Zero-energy scattering off a soft barrier

(a) In three dimensions H = −∇² + V (ħ²/2m = 1), with V = 6/r − 6r for r < 1 and V = 0 beyond. The regular zero-energy solution with ℓ = 0 has the radial part 1 − a/r outside. Enclose a.
(b) The regular zero-energy solution with ℓ = 1 has the radial part r(1 − a/r³) outside. The rest is as in (a).
(c) The regular zero-energy solution with ℓ = 2 has the radial part r²(1 − a/r⁵) outside. The rest is as in (a).

Bounds are rounded outwards (lower ones down, upper ones up). Gaps and percentages come from the rounded numbers as printed.

(a) Write that part as f. Then f + Kf = 1, where K takes each rⁿ in Vf to (n + 3 − rⁿ⁺²)/((n + 2)(n + 3)). K is positive for the product (f, g) = ∫Vfg r²dr, and a = (1, (1 + K)⁻¹1). The Born terms are mₖ = (1, Kᵏ1).

m₀ = (1, 1) = 3 − 3/2 = 3/2. As K ≥ 0, a ≤ 3/2 = 1.5.

K1 = 4 − 3r + r³/2, so m₁ = (1, K1) = 12 − 6 − 6 + 21/5 − 3/7 = 132/35. Schwinger's a ≥ 2(1, g) − (g, (1 + K)g) with constant g gives a ≥ m₀²/(m₀ + m₁) = (3/2)²/(369/70) = 35/82 > 0.4268.

m₂ = (K1, K1) = 48 − 48 − 21/2 + 168/5 − 12 − 24/7 + 39/16 − 3/20 = 5577/560. The same step on m₀ − a = (1, K(1 + K)⁻¹1) gives a ≤ m₀ − m₁²/(m₁ + m₂) = 3/2 − (132/35)²/(7689/560) = 7569/16310 < 0.4641.

K²1 = 47/4 − 12r + 3r² + 2r³ − 21r⁴/20 + r⁶/14, so m₃ = (K1, K²1) = 141 − 333/2 + 3/2 + 423/4 − 321/5 − 27/140 + 459/35 − 503/140 − 27/35 + 93/220 − 3/182 = 265399/10010. With g spanned by 1 and K1, the matrix of 1 + K is M = [[369/70, 7689/560], [7689/560, 2920703/80080]], and b = (m₀, m₁) gives a ≥ b·M⁻¹b = 35/82 + (−3113/22960)²/(18628017/26266240) > 0.4527.

So 0.4527 ≤ a ≤ 0.4641, a gap of 2.5% of a itself. Numerically (uncertified) a ≈ 0.45326. On the same scale the lower bounds 0.4268 and 0.4527 miss it by 5.8% and 0.12%, and the upper bounds 1.5000 and 0.4641 by 231% and 2.4%. The partial sums of the Born series Σ(−1)ᵏmₖ are 1.50, −2.27, 7.69 and −18.8, and it diverges, since its terms have begun to grow.

(b) Write that part as rf. Then f + Kf = 1, where K takes each rⁿ in Vf to ((n + 5)/3 − rⁿ⁺²)/((n + 2)(n + 5)). K is positive for the product (f, g) = (1/3)∫Vfg r⁴dr, and a = (1, (1 + K)⁻¹1).

m₀ = (1, 1) = 1/2 − 1/3 = 1/6. As K ≥ 0, a ≤ 1/6 < 0.166667.

K1 = 4/3 − 3r/2 + r³/3, so m₁ = (1, K1) = 2/3 − 3/5 − 4/9 + 11/21 − 2/27 = 68/945. Schwinger's a ≥ 2(1, g) − (g, (1 + K)g) with constant g gives a ≥ m₀²/(m₀ + m₁) = (1/6)²/(451/1890) = 105/902 > 0.116407.

m₂ = (K1, K1) = 8/9 − 8/5 + 17/108 + 88/63 − 13/16 − 16/81 + 2/9 − 1/54 = 1669/45360. The same step on m₀ − a = (1, K(1 + K)⁻¹1) gives a ≤ m₀ − m₁²/(m₁ + m₂) = 1/6 − (68/945)²/(4933/45360) < 0.119055.

K²1 = 13/12 − 2r + 9r²/10 + 4r³/9 − 11r⁴/28 + r⁶/27, so m₃ = (K1, K²1) = 13/18 − 103/60 + 124/135 + 601/540 − 53/35 + 9719/34020 + 233/567 − 2711/13860 − 8/243 + 451/14742 − 2/1215 = 9631/486486. With g spanned by 1 and K1, the matrix of 1 + K is M = [[451/1890, 4933/45360], [4933/45360, 1101241/19459440]], and b = (m₀, m₁) gives a ≥ b·M⁻¹b = 105/902 + (−27277/6819120)²/(553811/78798720) > 0.118684.

So 0.118684 ≤ a ≤ 0.119055, a gap of 0.31% of a itself. Numerically (uncertified) a ≈ 0.1186993. On the same scale the lower bounds 0.116407 and 0.118684 miss it by 1.9% and 0.013%, and the upper bounds 0.166667 and 0.119055 by 40% and 0.30%. The partial sums of the Born series Σ(−1)ᵏmₖ are 0.167, 0.0947, 0.132 and 0.112.

(c) Write that part as r²f. Then f + Kf = 1, where K takes each rⁿ in Vf to ((n + 7)/5 − rⁿ⁺²)/((n + 2)(n + 7)). K is positive for the product (f, g) = (1/5)∫Vfg r⁶dr, and a = (1, (1 + K)⁻¹1).

m₀ = (1, 1) = 1/5 − 3/20 = 1/20. As K ≥ 0, a ≤ 1/20 = 0.05.

K1 = 4/5 − r + r³/4, so m₁ = (1, K1) = 4/25 − 6/35 − 3/25 + 1/6 − 3/110 = 46/5775. Schwinger's a ≥ 2(1, g) − (g, (1 + K)g) with constant g gives a ≥ m₀²/(m₀ + m₁) = (1/20)²/(1339/23100) = 231/5356 > 0.043129.

m₂ = (K1, K1) = 16/125 − 48/175 + 27/500 + 4/15 − 9/50 − 12/275 + 9/160 − 3/560 = 1513/924000. The same step on m₀ − a = (1, K(1 + K)⁻¹1) gives a ≤ m₀ − m₁²/(m₁ + m₂) = 1/20 − (46/5775)²/(8873/924000) < 0.043393.

So 0.043129 ≤ a ≤ 0.043393, a gap of 0.61% of a itself. Numerically (uncertified) a ≈ 0.0433727. On the same scale the lower bound misses it by 0.56%, and the upper bounds 0.050000 and 0.043393 by 15% and 0.047%. The partial sums of the Born series Σ(−1)ᵏmₖ are 0.0500, 0.0420 and 0.0437.